A two-dimensional exciton near a dielectric interface

At the distance d = 1 begins a medium with 3 times the permittivity, so v = 1/r − 0.5/√(r² + 4). In excitonic units the relative motion in the continuum plane has H = −½∇² + V, with V = −v. Enclose E, the lowest level with angular momentum m = 2.

Bounds are rounded outwards (lower ones down, upper ones up), and coefficients so as to raise the parabola. Gaps and percentages come from the printed numbers.

On radial functions, with measure r dr, H = −½(d²/dr² + (1/r)d/dr) + 2/r² + V. Near 0, v ≈ 1/r − 0.25, and far out v ≈ 0.5/r + 1/r³. Since V ≥ −1/r, the Coulomb level with no nodes, n = 5/2, gives E ≥ −1²/(2·2.5²) = −2/25. V is concave in r², so it lies below the parabola −0.04461 + 0.00005193r² that touches at r = 17. Its frequency is ω = √0.00010386, so E ≤ −0.04461 + 3ω ≤ −0.01403.

The positive function ψ = r² (r + 0.48)^(−0.2304) exp(−0.2r) has
  Hψ/ψ = V − 0.02 + 1.7/r − 1.24608/(r + 0.48) − 0.14174208/(r + 0.48)².
Interval arithmetic shows that this exceeds −0.0215 everywhere, so by Barta's theorem E does too.
Some values, each from the unrounded v:
r | r·v | V | parabola | Hψ/ψ
0.4 | 0.902 | −2.25 | −0.0446 | 0.376
1 | 0.776 | −0.776 | −0.0446 | −0.00305
4 | 0.553 | −0.138 | −0.0438 | −0.0184
7 | 0.519 | −0.0742 | −0.0421 | −0.0204
10 | 0.510 | −0.0510 | −0.0394 | −0.0212
20 | 0.502 | −0.0251 | −0.0238 | −0.0213
40 | 0.501 | −0.0125 | 0.0385 | −0.0209
70 | 0.500 | −0.00715 | 0.210 | −0.0206

Temple's E ≥ ⟨H⟩ − variance/(ρ − ⟨H⟩) needs a floor ρ under all but one level of m = 2. Counting nodes in a staircase below V gives ρ = −0.0109. The trial φ = r² (1 − 0.24r)exp(−0.16r) has Hφ = r² (0.0928 + 0.003072r)exp(−0.16r) + (V + 1/r)φ, so ⟨H⟩ ≈ 0.00604 − 0.02136 = −0.01532, the first term being kinetic, with variance 3.18e-5. Subtracting 3.18e-5/0.00442 gives E ≥ −0.0226.

Lehmann's and Ritz's bounds from r² (1 + (α − 0.4)r)exp(−αr), with a geometric sequence of α chosen afresh in each row. The moments (uncertified) are Ritz's, and the variance is that of the mixture with the highest Temple bound. Gaps are relative to the binding at the best upper bound.
functions | first α | ratio | ⟨r⟩ | ⟨v⟩ | variance | lower | upper | gap/binding | seconds, given the α
1 | 0.16 | – | 26.4 | 0.0214 | 3.2e-5 | −0.0226 | −0.0153 | 0.35 | 0.007
2 | 0.33 | 1.2 | 12.8 | 0.0474 | 8.3e-6 | −0.02164 | −0.02078 | 0.041 | 0.009
3 | 0.28 | 1.5 | 13.7 | 0.0450 | 4.5e-7 | −0.021091 | −0.021046 | 0.0021 | 0.01
5 | 0.2 | 1.3 | 14.1 | 0.0443 | 2.1e-8 | −0.0210750 | −0.0210731 | 9.0e-5 | 0.01
8 | 0.2 | 1.3 | 14.1 | 0.0443 | 5.1e-9 | −0.021073310 | −0.021073239 | 3.4e-6 | 0.02
12 | 0.2 | 1.2 | 14.1 | 0.0443 | 1.0e-12 | −0.021073260137 | −0.021073260059 | 3.7e-9 | 0.03

So −0.021073260137 ≤ E ≤ −0.021073260059. Half of the variance comes from r < 8.6 with one function, and from r < 1.7 with 12. Relative to the binding energy, the earlier lower bounds fall short of the best upper one by 280% (Coulomb) and 2.0% (Barta).

Varying d:
d | parabola | lower | upper
0.35 | −0.01389 | −0.020132 | −0.020130
0.7 | −0.01396 | −0.020523 | −0.020522
1 | −0.01403 | −0.021074 | −0.021073
1.4 | −0.01422 | −0.022132 | −0.022130
2.8 | −0.01542 | −0.028494 | −0.028493